Bottom of the lowest band, from local energies, in a one-dimensional lattice without a centre of inversion

A particle in the infinite continuum has H = −∇² + V, where

V = 0.6 C₁ − 0.6 C₂ − 0.2 C₃
C₁ = cos x
C₂ = sin x
C₃ = cos 3x

Here x is the position times the lattice's wave number b, and energies are in units of ħ²b²/2m. Bound the least energy E₀, which is measured from V's mean.

Bounds are rounded outwards (lower ones down, upper ones up). Percentages come from the printed numbers.

Term by term V ≥ −(0.6×1 + 0.6×1 + 0.2×1) = −1.4, and subdividing the cell proves V ≥ v = −1.03. To improve on E₀ ≥ −1.03, write H = (∇ + ∇S)†·(∇ + ∇S) + ε, with S real and periodic. Here ε = V + ∇²S − |∇S|² is the local energy of exp(−S). The first term is nonnegative and annihilates exp(−S), so min ε ≤ E₀ ≤ max ε (Barta).

Build S from C₁, C₂ and C₃. Each symmetrized wave C below has −∇²C = tC, so its coefficient in ∇Cᵢ·∇Cⱼ is that in CᵢCⱼ times (tᵢ + tⱼ − t)/2.

wave | t | size at most
C₁ | 1 | 1
C₂ | 1 | 1
C₃ | 9 | 1
C₄ = cos 2x | 4 | 1
C₅ = sin 2x | 4 | 1
C₆ = cos 4x | 16 | 1
C₇ = sin 4x | 16 | 1
C₈ = cos 6x | 36 | 1

C₁² = 1/2 + (1/2) C₄, so |∇C₁|² = 1/2 − (1/2) C₄
C₁C₂ = (1/2) C₅, so ∇C₁·∇C₂ = −(1/2) C₅
C₁C₃ = (1/2) C₄ + (1/2) C₆, so ∇C₁·∇C₃ = (3/2) C₄ − (3/2) C₆
C₂² = 1/2 − (1/2) C₄, so |∇C₂|² = 1/2 + (1/2) C₄
C₂C₃ = −(1/2) C₅ + (1/2) C₇, so ∇C₂·∇C₃ = −(3/2) C₅ − (3/2) C₇
C₃² = 1/2 + (1/2) C₈, so |∇C₃|² = 9/2 − (9/2) C₈

For S = s₁C₁ + s₂C₂ + s₃C₃, ε has mean −0.5 s₁² − 0.5 s₂² − 4.5 s₃², and its terms include C₁ times 0.6 − s₁, C₂ times −0.6 − s₂ and C₃ times −0.2 − 9 s₃.

The coefficients 0.6, −0.6 and −1/45 would make ∇²S cancel V. Tuned for a term-by-term estimate, S = 0.45 C₁ − 0.51 C₂ − 0.022 C₃ gives
ε = −0.233478 + 0.15 C₁ − 0.09 C₂ − 0.002 C₃ + 0.0009 C₄ − 0.19584 C₅ − 0.0297 C₆ + 0.03366 C₇ + 0.002178 C₈.
The waves add up to at most 0.5043 in size, so E₀ ≥ −0.738.

Tuned for the true minimum, S = 0.37 C₁ − 0.42 C₂ − 0.017 C₃ gives
ε = −0.1579505 + 0.23 C₁ − 0.18 C₂ − 0.047 C₃ − 0.00088 C₄ − 0.13398 C₅ − 0.01887 C₆ + 0.02142 C₇ + 0.0013005 C₈.
At x = π, ε ≈ −0.359, and subdivision proves −0.360 ≤ ε ≤ 0.33 everywhere.

Since min ε is concave in S, it can be maximized numerically, and then proved by subdivision. The listed waves join S in order of their terms' sizes in the last ε above. The shortfall is measured from the upper end of −0.29430 ≤ E₀ ≤ −0.29429, which Ritz's method and a Schur complement give in 53 fully symmetric functions (the ground state is positive, so it has that symmetry).

waves in S | rounded coefficients of C₁, C₂, C₃ | E₀ ≥ | relative shortfall | time
C₁, C₂ and C₃ | 0.36, −0.42, −0.016 | −0.357 | 21% | 10 ms
+ C₅, C₇ | 0.46, −0.49, −0.021 | −0.322 | 9.4% | 14 ms
+ C₄, C₆, C₈ | 0.48, −0.49, −0.022 | −0.307 | 4.3% | 17 ms
+ 8 more from the previous row's ε | 0.50, −0.52, −0.026 | −0.2996 | 1.8% | 24 ms
+ 16 more from the previous row's ε | 0.50, −0.52, −0.026 | −0.2985 | 1.4% | 48 ms

The dual of the first row minimizes the energy over densities subject only to the uncertainty relation ⟨−∇²⟩ ≥ (1/4) ⟨C₁⟩²/⟨1/2 − (1/2) C₄⟩ and those for other mixtures of C₁, C₂ and C₃. These means are uncertified:

mean of | relaxed density | ground state
C₁ | −0.51 | −0.40
C₂ | 0.36 | 0.42
C₃ | 0.003 | 0.040
−∇² | 0.17 | 0.20

Second-order perturbation theory gives −0.6²×(1/2)/1 − 0.6²×(1/2)/1 − 0.2²×(1/2)/9 ≈ −0.3622, which is provably too low, by about 23% of |E₀|.